Conditions for an energy difference from 2-RDM bounds: 8 electrons in 7 orbitals of acetylene beside the allyl anion, 1.90 Å apart

Acetylene beside the allyl anion, stacked in parallel 1.90 Å apart (atoms 1 to 4 are the first one's). Bond lengths in Å: C1–C2 1.19; C5–C6, C6–C7 1.37; C5–H8 1.08. We keep 8 electrons in 7 delocalized RHF/6-31G orbitals, named by their main parts, and freeze the other 30. Filled in the mean field: 1 = σ(C5–H8), 2 = π(C1–C2) − π(C5–C6) − π(C6–C7), 3 = π(C1–C2) + π(C5–C6) + π(C6–C7), 4 = π(C5–C6) − π(C6–C7). Empty: 5 = π*(C5–C6–C7), 6 = π*(C1–C2), 7 = σ*(C5–H8).

H = Σ h_pq E_pq + ½ Σ (pq|rs)(E_pq E_rs − δ_qr E_ps), where E_pq = a_p†a_q + b_p†b_q, and a and b annihilate up and down electrons. Our bounds are for this finite model, defined by these rounded integrals, with h_pq = h_qp, (pq|rs) = (qp|rs) = (rs|pq) and all others zero. Repulsion integrals under 12 were replaced by their mean field. All energies are in millihartree.
h11 = −2726, h22 = −2256, h33 = −1982, h44 = −2078, h55 = −1898, h66 = −1660, h77 = −1845, h17 = −224, h23 = 100, h24 = 138, h25 = −18, h34 = −143, h35 = −18, h36 = 70, h45 = −166, h46 = 36, h56 = 47
(11|11) = 676, (11|22) = 251, (11|33) = 249, (11|44) = 314, (11|55) = 303, (11|66) = 212, (11|77) = 636, (22|22) = 358, (22|33) = 330, (22|44) = 301, (22|55) = 353, (22|66) = 363, (22|77) = 254, (33|33) = 320, (33|44) = 289, (33|55) = 315, (33|66) = 354, (33|77) = 250, (44|44) = 346, (44|55) = 343, (44|66) = 265, (44|77) = 316, (55|55) = 468, (55|66) = 260, (55|77) = 312, (66|66) = 499, (66|77) = 211, (77|77) = 646
(14|14) = 18, (15|15) = 12, (17|17) = 156, (23|23) = 100, (24|24) = 55, (25|25) = 60, (26|26) = 63, (34|34) = 51, (35|35) = 44, (36|36) = 76, (45|45) = 72, (46|46) = 18, (47|47) = 12
(11|23) = −49, (11|24) = −69, (11|25) = −21, (11|34) = 72, (11|35) = 35, (11|36) = −35, (11|45) = 90, (11|46) = −28, (11|56) = −23, (22|17) = 34, (22|23) = 16, (22|25) = 31, (22|35) = −28, (22|46) = 16, (33|17) = 31, (33|23) = 25, (33|35) = −16, (33|46) = 12, (44|17) = 52, (44|23) = −44, (44|25) = −14, (44|35) = 27, (44|46) = −19, (55|17) = 57, (55|23) = −81, (55|25) = 67, (55|35) = −31, (55|46) = −17, (66|14) = −14, (66|17) = 19, (66|23) = 116, (66|35) = −26, (66|46) = 48, (77|14) = 12, (77|23) = −53, (77|24) = −72, (77|25) = −19, (77|34) = 74, (77|35) = 34, (77|36) = −36, (77|45) = 93, (77|46) = −29, (77|56) = −25
(14|15) = 14, (14|47) = 12, (17|23) = −18, (17|24) = −24, (17|34) = 24, (17|45) = 31, (23|25) = −22, (23|46) = 34, (24|26) = 16, (24|34) = −45, (24|36) = 37, (24|45) = −57, (24|56) = 12, (25|35) = −45, (26|36) = 63, (26|56) = −13, (34|45) = 56, (34|56) = −17, (35|46) = −15, (36|45) = −29, (45|56) = −18

Let Δ be the energy of the lowest triplet with 8 electrons less that of the lowest singlet with 8, which is a spin gap within these orbitals. The difference of two lower bounds only estimates Δ. A rigorous window takes each lower bound against the other state's upper bound, so its width is the sum of the two gaps. Which conditions narrow it? The variational 2-RDM (two-electron reduced density matrix) lower bound, or bootstrap, is a semidefinite program. Its unknowns are the one- and two-body moments (expectation values), and it minimizes ⟨H⟩ under conditions that the true state meets. The moments that it finds, the minimizer, need not be those of any state. They can be taken real, and averaged over spin rotations. For an open shell, averaging over rotations makes the program smaller but the bound weaker. We start with the sum rules ⟨N⟩ = 8, ⟨E_pq N⟩ = 8⟨E_pq⟩ and ⟨S²⟩ = 0 for the singlet, or ⟨N⟩ = 8, ⟨E_pq N⟩ = 8⟨E_pq⟩ and ⟨S²⟩ = 2 for the triplet, and with ⟨O†O⟩ ≥ 0 for every O that removes two electrons (the P condition), adds two (Q) or moves one (G). At each step we try further conditions, going on to larger ones, up to a limit, if none gains much. We shortlist them by their results, and from that list keep for both states the cheapest that narrows the window at least half as much as the best. Where a cost differs between the states we give the larger.

For orbital 1, say, α1 = a1†a1, β1 = b1†b1, α1′ = 1 − α1, n1 = E11, m1 = 2 − n1, q1 = n1 − 1, S1 is its spin, and z1, s1 and d1 project on zero, single and double occupation. Numbers are computed in floating point unless they are called proved. Proved bounds are rounded outwards. Unproved energies and gains can be off by 1 in their last digit, as we round them so that they add up. Working uses the printed numbers, an expectation value given without working uses the unrounded moments, and a 0 may be a small number rounded.

The upper bounds come from trial states. Their main configurations are given as the number of electrons in each orbital, with their weights rounded down.
With 8 electrons, the lowest singlet eigenvector is at −9952.805, with 2222000 94.3%, 2112020 1.0%, 2202020 1.0%, 0222002 0.69%, 2220200 0.61%, 2112200 0.50%.
With 8 electrons, the lowest triplet eigenvector is at −9704.687, with 2221100 52.2%, 2212010 38.4%, 2122010 5.1%, 2201120 0.67%, 2111120 0.59%, 2112110 0.49%.
They put Δ at 248.118.

Step 1. P, Q and G leave gaps of 3.685 and 106.482. So the difference of the two lower bounds has an error of −102.797, and the window on Δ has width 110.167.

We look at the singlet. We show a few of the moments, rounded, in units of 10⁻⁴. We mostly pick ones that differ a lot from the trial state's, or that a test below depends on.
moment | meaning | trial state | minimizer
d7 | σ*(C5–H8) doubly occupied | 74 | 83
m1n6 | holes in σ(C5–H8) times electrons in π*(C1–C2) | 9 | 230
n5n6 | electrons in π*(C5–C6–C7) times electrons in π*(C1–C2) | 66 | 299
n6n7 | electrons in π*(C1–C2) times electrons in σ*(C5–H8) | 9 | 221
S2·S7 | spin correlation of orbital 2 and σ*(C5–H8) | 0 | 15
E62E63 | electrons from orbital 2 to π*(C1–C2) and from orbital 3 to π*(C1–C2) | −1450 | −1576
E63E54 | electrons from orbital 3 to π*(C1–C2) and from orbital 4 to π*(C5–C6–C7) | 924 | 1197
Against the trial state, the minimizer changes the terms of H that move no electrons by +6.33. Among the others, it saves most on moving two electrons from orbitals 3 and 4 to π*(C5–C6–C7) and π*(C1–C2) (−2.12), then two electrons from orbitals 2 and 3 to π*(C1–C2) (−1.59), then a pair from orbital 4 to π*(C5–C6–C7) (−1.21).
With K = n5 + n6 + n7 electrons excited, ⟨K(K − 1)⟩/⟨K⟩ would be 1 for double excitations alone. It is 1.06 in the trial state and 1.88 in the minimizer, whose excitations come in larger bunches.

To find the numbered tests, we scan thousands of simple inequalities at the minimizer, and pick a few that it breaks, favouring short ones with a large estimated gain. For contrast, we sometimes add one that it meets.

(1) An odd number of electrons in orbital 2 leaves a net spin. With Y = m2 − 1 and T = 2 S1 − S2 + 2 S7, Y + 2Tz is odd, so its square is at least 1, and averaging over rotations gives 3Y² + 4T² ≥ 3.
⟨Y²⟩ = ⟨1 − m2 + 2 z2⟩ = 10000 − 317 + 2(79) = 9841
⟨T²⟩ = ⟨3 s1 + ¾ s2 + 3 s7 − 4 S1·S2 + 8 S1·S7 − 4 S2·S7⟩ = 3(19) + ¾(159) + 3(20) − 4(0) + 8(−13) − 4(15) ≈ 72
⟨3Y² + 4T² − 3⟩ = 3(9841) + 4(72) − 30000 = −189, which is impossible. The trial state gives 0.9.

We look at the triplet. The unit is now 10⁻³.
moment | meaning | trial state | minimizer
q3 | excess electrons in orbital 3 | 574 | 678
q4q6 | excess electrons in orbital 4 times excess electrons in π*(C1–C2) | −2 | −667
q5q6 | excess electrons in π*(C5–C6–C7) times excess electrons in π*(C1–C2) | −3 | 674
S1·S6 | spin correlation of σ(C5–H8) and π*(C1–C2) | 0 | 11
E71² | a pair from σ(C5–H8) to σ*(C5–H8) | −170 | −264
Against the trial state, the minimizer changes the terms of H that move no electrons by −97.45. Among the others, it saves most on moving a pair from σ(C5–H8) to σ*(C5–H8) (−14.77), then two electrons from orbitals 2 and 3 to π*(C1–C2) (−10.20), then two electrons from orbitals 2 and 3 to π*(C5–C6–C7) (−6.95).

(2) An orbital that is empty or doubly occupied acts as a spin ½ (Anderson's pseudospin), which adding a pair flips. W = ¼[(n2 − 1)(n3 − 1) + (E23² + E32²)] is a product of the pseudospins of orbitals 2 and 3. It is ¼ or −¾ if neither is singly occupied, and otherwise 0. So W ≤ ¼(1 − s3).
⟨¼(1 − s3) − W⟩ = ⟨¼ − ¼ q3 − ¼ s3 + ¼ m2q3 − ½ E32²⟩ = 250 − ¼(678) − ¼(296) + ¼(−19) − ½(26) = −11.25, which is impossible. The trial state gives 14.8.

(3) The spin of π*(C1–C2) can couple to σ(C5–H8) only while that holds one electron, and S1·S6 is −¾ in a singlet and ¼ in a triplet. So S1·S6 ≤ ¼ s1.
⟨¼ s1 − S1·S6⟩ = ¼(6) − 11 = −9.5, which is impossible. The trial state gives 0.5.

(4) Let T = S1 + S2 + S3, the spin of orbitals 1, 2 and 3, and X = s3 − s1 − s2. If just 3 is singly occupied, X = 1 and a spin is left over, so T² ≥ ¾. Otherwise X ≤ 0. So T² ≥ ¾X.
⟨T² − ¾X⟩ = ⟨(3/2) s1 + (3/2) s2 + 2 S1·S2 + 2 S1·S3 + 2 S2·S3⟩ = (3/2)(6) + (3/2)(22) + 2(4) + 2(9) + 2(−11) = 46, so it holds. The trial state gives 95.

Erdahl's T1 condition is ⟨O†O + OO†⟩ ≥ 0 for any sum O of products of three annihilators. The three-body terms cancel. T2 is like T1, but for products of a creator followed by two annihilators. Braces limit O to some orbitals. Three sets in braces give the orbitals for each of O's three factors. Doublet or quartet limits O to that spin. We can ask that a few orbitals have a positive reduced density matrix, with only the electron numbers and spins that the other orbitals can complete. Its higher moments are new unknowns, shared with any other condition on those orbitals.
A condition's cost is its number of Lagrange multipliers: one for an equation or inequality, and r(r + 1)/2 for each spin block with r rows, which makes 3724 for P, Q and G. Its gain is the rise in the bound when we add it and solve again.
To search for good orbitals for a type of condition, we estimate the gains of many choices for one state, solve with up to three of the most promising, and list the best for that state. Other candidates may just take the orbitals of a numbered test. In all we solve with 25 conditions, and list 13. From a long list like this one we also drop some at random, but never the best of all for that state.
condition | cost | singlet's gain | triplet's gain | error | width
(1) alone | 1 | 0.052 | 0.000 | −102.849 | 110.115
(3) alone | 1 | 0.000 | 1.319 | −101.478 | 108.848
(4) alone | 1 | 0.000 | 0.000 | −102.797 | 110.167
density matrix of {2,3} | 15 | 0.017 | 1.464 | −101.350 | 108.686
quartet T2 on {1,2,3} | 45 | 0.020 | 0.000 | −102.817 | 110.147
density matrix of {1,2,7} | 105 | 0.117 | 0.820 | −102.094 | 109.230
density matrix of {2,3,5} | 105 | 0.206 | 4.206 | −98.797 | 105.755
doublet T1 on {1,7}{3,7}{4,6,7} | 171 | 0.062 | 5.226 | −97.633 | 104.879
density matrices of {1,4,7}, {1,5,7} and {2,3,5} | 315 | 0.534 | 9.521 | −93.810 | 100.112
density matrices of {1,5,7}, {1,6,7} and {2,3,5} | 315 | 0.528 | 10.435 | −92.890 | 99.204
T1 on {2,3,4,5,6} | 875 | 1.638 | 9.878 | −94.557 | 98.651
density matrix of {1,5,6,7} | 902 | 0.383 | 85.092 | −18.088 | 24.692
doublet T1 on {2,6,7}{3,4,6}{1,3,5,6} | 1540 | 0.424 | 10.620 | −92.601 | 99.123
We keep the density matrix of {1,5,6,7}, and the gaps become 3.302 and 21.390.

Step 2. The triplet has the larger gap. The unit is now 10⁻⁴.
moment | meaning | trial state | minimizer
m2n7 | holes in orbital 2 times electrons in σ*(C5–H8) | 17 | 201
q4q6 | excess electrons in orbital 4 times excess electrons in π*(C1–C2) | −17 | −845
S1·S3 | spin correlation of σ(C5–H8) and orbital 3 | 0 | 34
S3·S5 | spin correlation of orbital 3 and π*(C5–C6–C7) | 11 | 305
E32 | an electron from orbital 2 to orbital 3 | −1529 | −1010

The negative eigenvalues of the whole T1 matrix, over spin orbitals, add up to −1883 in those units, with most weight on products of the orbitals 266 (12%), 147 (12%), 255 (10%) and 256 (7%). Those of T2 add up to −6135, led by 2†26 (6%), 2†25 (6%), 2†23 (4%) and 3†26 (4%).

(5) An odd number of electrons in σ(C5–H8), orbital 2 and σ*(C5–H8) leaves a net spin. With Y = m1 + m2 − n7 − 1 and T = S1 − S2 + S7, Y + 2Tz is odd, so 3Y² + 4T² ≥ 3.
⟨Y²⟩ = ⟨1 − m1 − m2 + 3 n7 + 2 z1 + 2 z2 + 2 d7 + 2 m1m2 − 2 m1n7 − 2 m2n7⟩ = 10000 − 220 − 860 + 3(263) + 2(97) + 2(179) + 2(105) + 2(119) − 2(413) − 2(201) = 9481
⟨T²⟩ = ⟨¾ s1 + ¾ s2 + ¾ s7 − 2 S1·S2 + 2 S1·S7 − 2 S2·S7⟩ = ¾(26) + ¾(503) + ¾(53) − 2(24) + 2(−16) − 2(46) = 264.5
⟨3Y² + 4T² − 3⟩ = 3(9481) + 4(264.5) − 30000 = −499, which is impossible. The trial state gives 22.2.

(6) W = S1·S7 − 3 S1·S3 vanishes unless σ(C5–H8) has an unpaired electron. If only orbital 7 has one too, W ≥ −¾, and if only 3 has, W ≥ −¾. If both have, W is −½ in the quartet and ½ ± ½√13 in the doublets. So, rounding down, W ≥ −(11/8) s1.
⟨(11/8) s1 + S1·S7 − 3 S1·S3⟩ = (11/8)(26) + (−16) − 3(34) ≈ −82, which is impossible. The trial state gives 15.

We solve with 9 conditions, and list 7.
condition | cost | singlet's gain | triplet's gain | error | width
(5) alone | 1 | 0.000 | 0.099 | −17.989 | 24.593
density matrix of {1,3,7} | 105 | 0.094 | 0.398 | −17.784 | 24.200
(6) for every choice of orbitals | 210 | 0.004 | 0.551 | −17.541 | 24.137
density matrices of {1,2,3}, {2,3,5}, {2,3,6} and {3,4,7} | 420 | 0.327 | 5.768 | −12.647 | 18.597
doublet T1 on {2,3,4}{1,4,6,7}{1,4,6,7} | 990 | 0.444 | 2.812 | −15.720 | 21.436
T1 on {2,3,4}{1,4,6,7}{1,4,6,7} | 1110 | 0.745 | 3.065 | −15.768 | 20.882
quartet T2 on {2,3,4,5,6} | 1275 | 2.177 | 0.604 | −19.661 | 21.911
We keep the density matrices of {1,2,3}, {2,3,5}, {2,3,6} and {3,4,7}, and the gaps become 2.975 and 15.622.

Step 3. The triplet has the larger gap. The unit is now 10⁻³.
moment | meaning | trial state | minimizer
q4n7 | excess electrons in orbital 4 times electrons in σ*(C5–H8) | 7 | −6
q4q6 | excess electrons in orbital 4 times excess electrons in π*(C1–C2) | −2 | −93
S2·S7 | spin correlation of orbital 2 and σ*(C5–H8) | 0 | 4
S3·S5 | spin correlation of orbital 3 and π*(C5–C6–C7) | 1 | 28
E52 | an electron from orbital 2 to π*(C5–C6–C7) | −19 | −26

(7) An odd number of electrons in σ(C5–H8), orbital 4 and σ*(C5–H8) leaves a net spin. With Y = m1 − q4 − n7 and T = S1 − S4 + S7, Y + 2Tz is odd, so 3Y² + 4T² ≥ 3.
⟨Y²⟩ = ⟨1 + m1 + n7 + 2 z1 − s4 + 2 d7 − 2 m1q4 − 2 m1n7 + 2 q4n7⟩ = 1000 + 20 + 26 + 2(9) − 461 + 2(10) − 2(9) − 2(38) + 2(−6) = 517
⟨T²⟩ = ⟨¾ s1 + ¾ s4 + ¾ s7 − 2 S1·S4 + 2 S1·S7 − 2 S4·S7⟩ = ¾(3) + ¾(461) + ¾(5) − 2(1) + 2(−2) − 2(1) ≈ 344
⟨3Y² + 4T² − 3⟩ = 3(517) + 4(344) − 3000 = −73, which is impossible. The trial state gives 3.5.

(8) This tests the spins and occupations of σ(C5–H8), orbital 2 and σ*(C5–H8) with the T2 operators u = a2†a1a7 and v = b2†a1b7, writing (u,v) for ⟨u†v + vu†⟩.
(u,u) = ⟨α1α2′α7 + α1′α2α7′⟩ = ⟨½ m1 − ¼ m1m2 − ¼ m1n7 + ¼ m2n7 − ⅓ S1·S2 + ⅓ S1·S7 − ⅓ S2·S7⟩ = ½(20) − ¼(13) − ¼(38) + ¼(17) − ⅓(1) + ⅓(−2) − ⅓(4) ≈ −0.8, which is already impossible
(v,v) = ⟨α1β2′β7 + α1′β2β7′⟩ = ⟨½ m1 − ¼ m1m2 − ¼ m1n7 + ¼ m2n7 + ⅓ S1·S2 − ⅓ S1·S7 − ⅓ S2·S7⟩ = ½(20) − ¼(13) − ¼(38) + ¼(17) + ⅓(1) − ⅓(−2) − ⅓(4) ≈ 1.2
(u,v) = ⟨a2†b7†b2a7⟩ = ⟨−⅔ S2·S7⟩ = −⅔(4) ≈ −2.7
For O = 2u + v, (O,O) = 4(−0.8) + 1.2 + 4(−2.7) = −12.8, which is impossible. The trial state gives 1.3.

T2′ extends T2 by letting each of its two squares add its own single annihilators, on any of the same orbitals, to O.
We solve with 21 conditions, and list 10.
condition | cost | singlet's gain | triplet's gain | error | width
(7) alone | 1 | 0.000 | 0.338 | −12.309 | 18.259
(8) with any coefficients | 3 | 0.000 | 0.120 | −12.527 | 18.477
T2 on {2}†{1}{7} | 4 | 0.006 | 0.142 | −12.511 | 18.449
doublet T1 on {2,3,4,5,6} | 820 | 1.638 | 3.353 | −10.932 | 13.606
T1 on {1,2,3,4,5,6} | 2695 | 1.834 | 3.533 | −10.948 | 13.230
T2′ on {2,3,5,6} | 2928 | 0.367 | 0.715 | −12.299 | 17.515
doublet T1 on {4,5,7}{2,3,4,6}{1,2,3,5,6,7} | 3486 | 1.469 | 2.742 | −11.374 | 14.386
T2′ on {2,3,4,5,6}†{2,5,6}{3,5,6} | 3705 | 1.366 | 1.043 | −12.970 | 16.188
T2′ on {1,2,3,4,5,6}†{3,5,6}{2,3,5,6} | 5919 | 1.447 | 2.053 | −12.041 | 15.097
all of T1 | 6958 | 2.280 | 5.184 | −9.743 | 11.133
We keep doublet T1 on {2,3,4,5,6}, and the gaps become 1.337 and 12.269.

Step 4. The triplet has the larger gap. The unit is now 10⁻⁴.
moment | meaning | trial state | minimizer
m1n7 | holes in σ(C5–H8) times electrons in σ*(C5–H8) | 311 | 382
q4q6 | excess electrons in orbital 4 times excess electrons in π*(C1–C2) | −17 | −747
S2·S7 | spin correlation of orbital 2 and σ*(C5–H8) | 0 | 38
S3·S5 | spin correlation of orbital 3 and π*(C5–C6–C7) | 11 | 243
E52 | an electron from orbital 2 to π*(C5–C6–C7) | −194 | −147

(9) The spin of orbital 2 can couple to σ*(C5–H8) only while that holds one electron. So S2·S7 ≤ ¼ s7.
⟨¼ s7 − S2·S7⟩ = ¼(34) − 38 = −29.5, which is impossible. The trial state gives 5.1.

(10) This tests the amplitude for moving an electron from orbital 3 to orbital 4 with the T2 operators u = a3†a1a7 and v = a4†a1a7.
(u,u) = ⟨α1α3′α7 + α1′α3α7′⟩ = ⟨¼ m1 + ¼ n7 + ¼ m1q3 − ¼ m1n7 − ¼ q3n7 − ⅓ S1·S3 + ⅓ S1·S7 − ⅓ S3·S7⟩ = ¼(204) + ¼(231) + ¼(93) − ¼(382) − ¼(150) − ⅓(7) + ⅓(−16) − ⅓(8) ≈ −11.3, which is already impossible
(v,v) = ⟨α1α4′α7 + α1′α4α7′⟩ = ⟨¼ m1 + ¼ n7 + ¼ m1q4 − ¼ m1n7 − ¼ q4n7 − ⅓ S1·S4 + ⅓ S1·S7 − ⅓ S4·S7⟩ = ¼(204) + ¼(231) + ¼(100) − ¼(382) − ¼(33) − ⅓(11) + ⅓(−16) − ⅓(8) ≈ 18.3
(u,v) = ⟨a4†a3α1′ − a4†a3α7⟩ = ⟨⅙ E43m1 − ⅙ E43n7 + ⅙ E41E13 + ⅙ E73E47⟩ = ⅙(61) − ⅙(−41) + ⅙(70) + ⅙(20) = 32
For O = 2u − v, (O,O) = 4(−11.3) + 18.3 − 4(32) ≈ −155, which is impossible. The trial state gives 5.4.

We solve with 11 conditions, and list 7.
condition | cost | singlet's gain | triplet's gain | error | width
T2 on {3,4}†{1}{7} | 13 | 0.004 | 0.284 | −10.652 | 13.318
(9) for every choice of orbitals | 42 | 0.000 | 0.142 | −10.790 | 13.464
density matrix of {1,3,4,7} | 902 | 0.243 | 1.387 | −9.788 | 11.976
density matrix of {2,3,5,6} | 902 | 0.212 | 6.632 | −4.512 | 6.762
quartet T2 on {1,3,4,6,7} | 1275 | 0.102 | 0.388 | −10.646 | 13.116
T2 on {1,2,3,4,6}†{1,4}{1,5,6,7} | 3480 | 0.273 | 1.156 | −10.049 | 12.177
doublet T1 | 6328 | 0.460 | 1.106 | −10.286 | 12.040
We keep the density matrix of {2,3,5,6}, and the gaps become 1.125 and 5.637.

For comparison, P, Q and G would leave 0.908 and 88.234 with all of T1 at a cost of 6958, or 0.077 and 86.477 with all of T2′ at a cost of 74781.

For the member of the multiplet with Sz = S, which S₊ annihilates, instead of the average over rotations, P, Q and G alone would cost 10675 and leave an energy gap of 3.967 for the triplet.

For the conditions that we kept, the Lagrange multipliers write H as a constant plus terms with nonnegative expectation values (a sum-of-squares certificate, too long to print). Rounding them and the trial states, checking in exact arithmetic and rounding the result outwards proves −9953.931 ≤ E(singlet) ≤ −9952.805 and −9710.325 ≤ E(triplet) ≤ −9704.686.
So 242.480 ≤ Δ ≤ 249.245.